Critical couplings of the finite-range well (1 − r³)² in four dimensions, from Birman–Schwinger traces

In the continuum in four dimensions, H = −∇² − g v(r) (ħ = 1, mass ½), with v(r) = (1 − r³)² for r < 1 and v = 0 beyond. Bound states with ℓ = 0 appear at couplings g₁ < g₂ < …. Bound the first two from the sums Tₙ = Σⱼ gⱼ⁻ⁿ, then repeat for ℓ = 1 and for ℓ = 2.

Bounds are rounded outwards (lower ones down, upper ones up). Percentages come from the printed numbers.

At zero energy the radial function is f, with f″ + 3f′/r = −g v f and f(0) = 1. It joins 1/r² at r = 1 when the Jost function D(g) = f(1) + f′(1)/2 vanishes. In f = Σ(−g)ⁿfₙ, with f₀ = 1, the step from v fₙ to fₙ₊₁ turns r^p into r^(p+2)/((p + 2)(p + 4)). With D = Σ(−g)ⁿdₙ, so that dₙ₊₁ = ∫₀¹ r v fₙ dr/2:

v f₀ = 1 − 2r³ + r⁶
f₁ = r²/8 − 2r⁵/35 + r⁸/80
d₁ = 1/4 − 1/5 + 1/16 = 9/80 = 0.1125
v f₁ = r²/8 − 43r⁵/140 + 141r⁸/560 − 23r¹¹/280 + r¹⁴/80
f₂ = r⁴/192 − 43r⁷/8820 + 47r¹⁰/22400 − 23r¹³/54600 + r¹⁶/23040
d₂ = 1/64 − 43/1960 + 141/11200 − 23/7280 + 1/2560 = 28593/8153600 ≈ 0.003506795
d₃ ≈ 0.00005045584, d₄ ≈ 4.164994×10⁻⁷, d₅ ≈ 2.227270×10⁻⁹, d₆ ≈ 8.339522×10⁻¹²

Decimals are shown rounded, and later steps use unrounded values. D is the determinant Π(1 − g/gⱼ) of a positive kernel, so T₁ = d₁, T₂ = d₁T₁ − 2d₂, and so on by Newton's identities:

T₂ = 81/6400 − 28593/4076800 = 5751/1019200 ≈ 0.005642661
T₃ = 51759/81536000 − 257337/652288000 + 888617/5870592000 = 5527/14112000 ≈ 0.0003916525
T₄ ≈ 0.00004406091 − 0.00001978765 + 5.67628×10⁻⁶ − 1.66600×10⁻⁶ ≈ 0.00002828354
T₅ ≈ 2.057439×10⁻⁶, T₆ ≈ 1.498888×10⁻⁷

Positivity means Tₙ^(−1/n) < g₁ < Tₙ₋₁/Tₙ. By Bonferroni's inequalities, the first zero of D cut off at order n is a lower bound for odd n and an upper one for even n. A validated node count gives 13.7208197 < g₁ < 13.7208198, and brackets give each printed bound's relative error, from the middle of that interval.

n | Tₙ^(−1/n) | Tₙ₋₁/Tₙ | zero at order n
1 | 8.8 (36%) | none | 8.8 (36%)
2 | 13.31 (3.0%) | 20.0 (46%) | none
3 | 13.667 (0.39%) | 14.41 (5.0%) | 13.41 (2.3%)
4 | 13.7124 (0.061%) | 13.85 (0.94%) | 13.747 (0.19%)
5 | 13.7193 (0.011%) | 13.747 (0.19%) | 13.7195 (0.0096%)
6 | 13.72055 (0.0020%) | 13.7265 (0.041%) | 13.720871 (0.00037%)

Four traces also define a 2×2 Ritz problem, (T₁ − gT₂)(T₃ − gT₄) = (T₂ − gT₃)², or g² − 156.6946g + 1970.305 = 0. Its roots G₁ ≈ 13.7873 and G₂ ≈ 142.91 give g₁ ≤ 13.788, 1.9 times closer than T₃/T₄, and g₂ ≤ 143.0. Taking G₂⁻⁴ ≈ 2.40×10⁻⁹ out of T₄ raises that trace's bound from 13.71249 to g₁ ≥ 13.71278, which removes 3.5% of its error. Taking G₁⁻² ≈ 0.0052607 out of T₂ gives g₂ ≥ 51.1, which is 18% below the node count's g₂ ≈ 62.365.

For ℓ = 1, the divisor is (p + 2)(p + 6) and D = f(1) + f′(1)/4:
v f₀ = 1 − 2r³ + r⁶
f₁ = r²/12 − 2r⁵/45 + r⁸/96
d₁ = 1/8 − 1/10 + 1/32 = 9/160 = 0.05625
v f₁ = r²/12 − 19r⁵/90 + 263r⁸/1440 − 47r¹¹/720 + r¹⁴/96
f₂ = r⁴/384 − 19r⁷/6930 + 263r¹⁰/201600 − 47r¹³/159120 + r¹⁶/30720
d₂ = 1/192 − 19/2520 + 263/57600 − 47/37440 + 1/6144 = 5321/4659200 ≈ 0.001142042
d₃ ≈ 0.00001206227, d₄ ≈ 7.824506×10⁻⁸
T₂ = 81/25600 − 5321/2329600 = 41/46592 ≈ 0.0008799794
T₃ = 369/7454720 − 47889/745472000 + 136203061/3763888128000 = 15523/723824640 ≈ 0.00002144580
T₄ ≈ 1.20632637×10⁻⁶ − 1.00497303×10⁻⁶ + 6.7850247×10⁻⁷ − 3.1298023×10⁻⁷ ≈ 5.668756×10⁻⁷
Then g² − 334.4320g + 11099.76 = 0, so 36.44 ≤ g₁ ≤ 37.37 and, from T₂, 78 ≤ g₂ ≤ 298.

For ℓ = 2, the divisor is (p + 2)(p + 8) and D = f(1) + f′(1)/6:
v f₀ = 1 − 2r³ + r⁶
f₁ = r²/16 − 2r⁵/55 + r⁸/112
d₁ = 1/12 − 1/15 + 1/48 = 3/80 = 0.0375
v f₁ = r²/16 − 71r⁵/440 + 111r⁸/770 − 167r¹¹/3080 + r¹⁴/112
f₂ = r⁴/640 − 71r⁷/40040 + 111r¹⁰/123200 − 167r¹³/760760 + r¹⁶/39424
d₂ = 1/384 − 71/18480 + 37/15400 − 167/240240 + 1/10752 = 7209/12812800 ≈ 0.0005626405
d₃ ≈ 4.676519×10⁻⁶, d₄ ≈ 2.489616×10⁻⁸
T₂ = 9/6400 − 7209/6406400 = 9/32032 ≈ 0.0002809690
T₃ = 27/2562560 − 21627/1025024000 + 5737873/408984576000 = 1289/371804160 ≈ 3.466879×10⁻⁶
T₄ ≈ 1.3000796×10⁻⁷ − 1.5808455×10⁻⁷ + 1.7536948×10⁻⁷ − 9.958465×10⁻⁸ ≈ 4.770824×10⁻⁸
Then g² − 588.3059g + 36861.90 = 0, so 67.66 ≤ g₁ ≤ 71.3 and, from T₃, 112 ≤ g₂ ≤ 518.

In these two cases node counts give g₁ ≈ 36.593 and 68.380, and g₂ ≈ 104.09 and 154.44, so g₂/g₁ goes from 4.55 to 2.84 and 2.26. Bargmann's 1/T₁ now falls short of g₁ by 51% and 61%, and T₂^(−1/2) by 7.9% and 13%. These intervals don't order the second ℓ = 0 level and the first ℓ = 2 level, which the node count puts at g ≈ 62.365 and 68.380.